Ground-state bootstrap of an anharmonic well in a magnetic field

A spinless particle of unit mass and charge moves in ℝ², with ħ = 1, in a uniform field B = 2 across the plane. H = ½(p − A)² + V, with A = ½B(−y, x) and
  V = −x² + x⁴ + 0.25y⁴ − x + 0.25x²y².
Bound the ground energy E₀ on both sides.

Bounds, including those on V and trial energies, are rounded outwards (lower ones down, upper ones up). Widths, growth factors and percentages come from the printed numbers, and keep two significant digits.

Expanded,
  H = 0.5p_x² + 0.5p_y² − xp_y + yp_x + x⁴ + 0.25x²y² + 0.25y⁴ − 0.5x² + 0.5y² − x.
Means are averaged over the symmetry y → −y with complex conjugation. The equations of motion are
  i[H, x] = p_x + y
  i[H, y] = p_y − x
  i[H, p_x] = p_y − 4x³ − 0.5xy² + x + 1
  i[H, p_y] = −p_x − 0.5x²y − y³ − y
and stationarity gives
  O = y: ⟨p_y⟩ − ⟨x⟩ = 0
  O = p_x: ⟨p_y⟩ − 4⟨x³⟩ − 0.5⟨xy²⟩ + ⟨x⟩ + 1 = 0
  O = xy: ⟨xp_y⟩ + ⟨yp_x⟩ − ⟨x²⟩ + ⟨y²⟩ = 0
  O = xp_x: ⟨p_x²⟩ + ⟨xp_y⟩ + ⟨yp_x⟩ − 4⟨x⁴⟩ − 0.5⟨x²y²⟩ + ⟨x²⟩ + ⟨x⟩ = 0
  O = yp_y: ⟨p_y²⟩ − ⟨xp_y⟩ − ⟨yp_x⟩ − 0.5⟨x²y²⟩ − ⟨y⁴⟩ − ⟨y²⟩ = 0
No operator lowers the ground energy, so ⟨O†[H, O]⟩ ≥ 0:
  O = x − iy: −⟨xp_y⟩ + ⟨yp_x⟩ + ⟨x²⟩ + ⟨y²⟩ + 1 ≥ 0
  O = p_x + ip_y: −⟨p_x²⟩ − ⟨p_y²⟩ + 4⟨x³p_y⟩ − 0.5⟨x²yp_x⟩ + 0.5⟨xy²p_y⟩ − ⟨y³p_x⟩ − ⟨xp_y⟩ − ⟨yp_x⟩ − ⟨p_y⟩ + 6.25⟨x²⟩ + 1.75⟨y²⟩ ≥ 0
  O = p_x − ip_y: ⟨p_x²⟩ + ⟨p_y²⟩ − 4⟨x³p_y⟩ + 0.5⟨x²yp_x⟩ − 0.5⟨xy²p_y⟩ + ⟨y³p_x⟩ + ⟨xp_y⟩ + ⟨yp_x⟩ + ⟨p_y⟩ + 6.25⟨x²⟩ + 1.75⟨y²⟩ ≥ 0
  O = p_x − ix: −⟨p_x²⟩ + ⟨xp_y⟩ − ⟨yp_x⟩ − 4⟨x⁴⟩ − 0.5⟨x²y²⟩ + 7⟨x²⟩ + 0.25⟨y²⟩ + ⟨x⟩ ≥ 0
  O = p_y − iy: −⟨p_y²⟩ + ⟨xp_y⟩ − ⟨yp_x⟩ − 0.5⟨x²y²⟩ − ⟨y⁴⟩ + 0.25⟨x²⟩ + 0.5⟨y²⟩ + 1 ≥ 0
Products of x and p are Weyl-ordered.

The lowest Landau level and V ≥ −1.055, which a sum of squares proves, give E₀ ≥ −0.055. With mixed moments, H equals 0.69 + v†Gv, where the positive pivots of G's Gaussian elimination show that it is a sum of squares:
  v = (p_y, ip_x, y², x², iy, x, 1), G = [0.5, −0.354, 0, 0, −0.642, −0.5, 0; −0.354, 0.5, 0.059, 0.475, 0.5, 0.391, −0.267; 0, 0.059, 0.25, 0.125, 0.011, 0, −0.168; 0, 0.475, 0.125, 1, 0.087, 0, −0.531; −0.642, 0.5, 0.011, 0.087, 0.836, 0.649, −0.049; −0.5, 0.391, 0, 0, 0.649, 0.562, −0.025; 0, −0.267, −0.168, −0.531, −0.049, −0.025, 0.343], pivots ≈ 0.50, 0.25, 0.24, 0.095, 0.0034, 0.0043, 0.0069
So E₀ ≥ 0.69.

By themselves, squares O†O with O above weight 2 add nothing, since their leading terms can't cancel. They count in the rows that impose both ⟨O†O⟩ ≥ 0 and ⟨O†[H, O]⟩ ≥ 0. The weights are 1 for x and y and 2 for each momentum. The table has the least and greatest ⟨H⟩ that the constraints allow, for all O up to a weight, from exactly checked semidefinite duals. The width between them is relative to E₀ − min V ≈ 1.91.

constraints | free moments | lower | upper | width | seconds
squares only | 16 | 0.70 | none | — | 0.02
both, weight 2 | 13 | 0.70 | 1.47 | 0.40 | 0.03
both, weight 3 | 27 | 0.8484 | 0.881 | 0.017 | 0.08
both, weight 4 | 43 | 0.853509 | 0.85396 | 2.4×10⁻⁴ | 0.4
both, weight 5 | 70 | 0.85355242 | 0.85355317 | 3.9×10⁻⁷ | 2

A trial state with 46 oscillator states a mode gives E₀ ≤ 0.85355252. With constraints left out at weight 4, each bound's distance from the opposite end of the best interval, [0.85355242, 0.85355252], grows by the factor in brackets:

restriction | lower | upper
momenta appear in no product | 0.830 (×540) | 1.46 (×1500)
no product of two momenta | 0.85336 (×4.4) | 0.8547 (×2.8)
no O above weight 2 mixes variables | 0.8524 (×26) | 0.8589 (×13)
⟨O†[H, O]⟩ ≥ 0 only to weight 3, stationarity kept | 0.8505 (×70) | 0.878 (×60)
⟨O†O⟩ only to weight 3 | 0.8524 (×26) | 0.8633 (×24)

With ⟨H⟩ at most the trial state's energy, the constraints bound other means, beside uncertified values.

mean of | certified at weight 4 | an optimum with squares only
L = xp_y − yp_x | [0.32703, 0.32762] | 0.19
x² + y² | [0.88899, 0.88938] | 0.90
x | [0.54006, 0.54038] | 0.40
x² − y² | [0.15552, 0.15603] | 0.031
(x² + y²)² | [1.32757, 1.32817] | 1.00

The trial states (x + iy)ᵐ exp(−(x² + y²)/4v) have energies
  m = 0: 0.25/v + 4v² ≤ 1.191 at v = 0.32
  m = 1: 0.5/v − 1 + 12v² ≤ 1.727 at v = 0.28
At B = 0, weight 4 and a trial state put the ground energy in [0.54431, 0.54444], so the diamagnetic shift is in [0.309112, 0.309243]. Keeping the zero-field state adds B²⟨x² + y²⟩/8 ≈ 0.471, which is 52% above the shift's upper bound. In other fields, at weight 4:

B | E₀ | ⟨xp_y − yp_x⟩
1 | [0.6275, 0.6290] | [0.1371, 0.1392]
3 | [1.17319, 1.17336] | [0.5970, 0.5978]
4 | [1.547714, 1.547786] | [0.9311, 0.9316]